Bounds from concavity in the t–J model on a chain with four-rings, pentagons and six sites per cell at n = 1/4

Spin-½ electrons move on an infinite one-dimensional lattice with sites A, B, C, D, E and F in each cell, and the operators c are projected so that no site is doubly occupied. Each cell's bonds, with the far end's cell offset in brackets, are of four types:
  α: A–C, D–E
  β: A–E
  γ: B–C, B–D, C–F, D–F
  δ: D–C(1)
Coordination numbers are 2 for A, B, E and F, and 4 for C and D.

  H = Σ_bonds [−t T_ij + J(S_i·S_j − (1/4) n_i n_j)],

with T_ij = Σ_σ (c†_iσ c_jσ + h.c.), n_i = n_i↑ + n_i↓ and S_i the spin at i. Here t = 1 and J = 1.5. There are n = 1/4 electrons per site, or 3/2 per cell, and e is the ground-state energy per site. What do energy bounds at other values of J prove about w = ⟨∂H/∂J⟩ per site, in any ground state at J = 1.5?

Bounds on e and w are rounded outwards (lower ones down, upper ones up), and a tiny safety margin can shift even round values. Gaps come from the printed numbers.

Here w = (1/3)⟨S_i·S_j on α bonds⟩ − (1/12)⟨n_i n_j on α bonds⟩ + (1/6)⟨S_i·S_j on β bonds⟩ − (1/24)⟨n_i n_j on β bonds⟩ + (2/3)⟨S_i·S_j on γ bonds⟩ − (1/6)⟨n_i n_j on γ bonds⟩ + (1/6)⟨S_i·S_j on δ bonds⟩ − (1/24)⟨n_i n_j on δ bonds⟩, averaged over equivalent terms. The ground state at J = 1.5 is a trial state at any other J, so e(J) ≤ e(1.5) + (J − 1.5)w. A lower bound at a larger J therefore limits w from below, and one at a smaller J from above.

Lower bounds come from Anderson's argument. In a symmetry-averaged state equivalent terms have equal means, so one cell of H − μ Σ n_i has the same mean as any cluster operator h with the same total coefficient for each type of term. That mean is at least the lowest level of h over all particle numbers. The equivalent sites are A ~ E, B ~ F and C ~ D. The coefficients are optimized on the sites A0 B0 D0 E0 C1, and then on A0 B0 C0 D0 E0 F0 B1 C1 D1 F1, there with T_ij and S_i·S_j allowed on further pairs, in 7 s a point. Sites are named by position, so B1 is site B of cell 1. Upper bounds are from matrix-product states of bond dimension up to 56. The gap between the two is given relative to the energy that the upper bound gains over uncorrelated sites, filled at random.

At J = 1.5, with sites numbered from 1 as listed, the coefficients on five sites, at μ = −2.47, round to
  h = −2 T_34 − T_14 − 4 T_23 − T_35 + 3 S_3·S_4 + 1.5 S_1·S_4 + 6 S_2·S_3 + 1.5 S_3·S_5 − 0.75 n_3 n_4 − 0.375 n_1 n_4 − 1.5 n_2 n_3 − 0.375 n_3 n_5 + 0.77 n_1 + 4.17 n_4 + 4.94 n_2 + 4.32 n_3 + 0.62 n_5.
With 0, 1, 2, … electrons the lowest levels are about 0.00, −0.516, −0.511, 0.11, 2.28, 5.84. The proved minimum gives e ≥ [−0.5161 − 2.47 × 1.5]/6 ≥ −0.7036. A separate certificate, not shown, has less rounded coefficients, and its own minimum over all particle numbers gives −0.7034.

At J = 3, the coefficients on five sites, at μ = −3.38, round to
  h = −2 T_34 − T_14 − 4 T_23 − T_35 + 6 S_3·S_4 + 3 S_1·S_4 + 12 S_2·S_3 + 3 S_3·S_5 − 1.5 n_3 n_4 − 0.75 n_1 n_4 − 3 n_2 n_3 − 0.75 n_3 n_5 + 0.97 n_1 + 5.79 n_4 + 6.76 n_2 + 6.45 n_3 + 0.31 n_5.
The levels are about 0.000, 0.001, −0.001, 0.16, 0.82, 2.32. The proved minimum gives e ≥ [−0.0010 − 3.38 × 1.5]/6 ≥ −0.8452.

The table's other lower bounds, including all those on 10 sites, come from separate certificates that are not shown. Unless stated otherwise, what follows uses the better lower bound in each row.
J | lower bound, 5 sites | lower bound, 10 sites | upper bound | uncorrelated sites | gap
0 | −0.6746 | −0.5935 | – | – | –
0.375 | −0.6801 | −0.6072 | – | – | –
0.75 | −0.6865 | −0.6225 | −0.6012 | −0.0156 | 3.6%
1.125 | −0.6941 | −0.6394 | – | – | –
1.5 | −0.7034 | −0.6580 | −0.6362 | −0.0313 | 3.6%
2.25 | −0.7396 | −0.7004 | – | – | –
3 | −0.8452 | −0.7511 | −0.7277 | −0.0625 | 3.5%
4.5 | −1.2238 | −0.9611 | – | – | –
6 | −1.6233 | −1.2718 | – | – | –

The chords from J = 1.5 are:
  to 0: w ≤ (−0.6362 + 0.5935)/1.5 ≤ −0.028
  to 0.375: w ≤ (−0.6362 + 0.6072)/1.125 ≤ −0.025
  to 0.75: w ≤ (−0.6362 + 0.6225)/0.75 ≤ −0.018
  to 1.125: w ≤ (−0.6362 + 0.6394)/0.375 ≤ 0.009
  to 2.25: w ≥ (−0.7004 + 0.6362)/0.75 ≥ −0.086
  to 3: w ≥ (−0.7511 + 0.6362)/1.5 ≥ −0.077
  to 4.5: w ≥ (−0.9611 + 0.6362)/3 ≥ −0.109
  to 6: w ≥ (−1.2718 + 0.6362)/4.5 ≥ −0.142
So −0.077 ≤ w ≤ −0.028, from J = 3 and 0. The trial state has −0.051 (uncertified). With five sites the range is −0.138 to 0.026. The short chord to 2.25 is not the best, and over so small a step the gap 0.0218 amounts to 0.029 in w.

At J = 0.75 the best chords go to 2.25 and 0: w ≥ (−0.7004 + 0.6012)/1.5 ≥ −0.067 and w ≤ (−0.6012 + 0.5935)/0.75 ≤ −0.010, against −0.042 in the trial state.
At J = 3 the best chords go to 4.5 and 1.125: w ≥ (−0.9611 + 0.7277)/1.5 ≥ −0.156 and w ≤ (−0.7277 + 0.6394)/1.875 ≤ −0.047, against −0.071 in the trial state.
These two ranges overlap, so they do not prove that w changes at all. Concavity also fills in the table: e(1.875) is at least the average of −0.6580 and −0.7004, so at least −0.6792, and at most −0.6362 + 0.375 × (−0.028) ≤ −0.6467.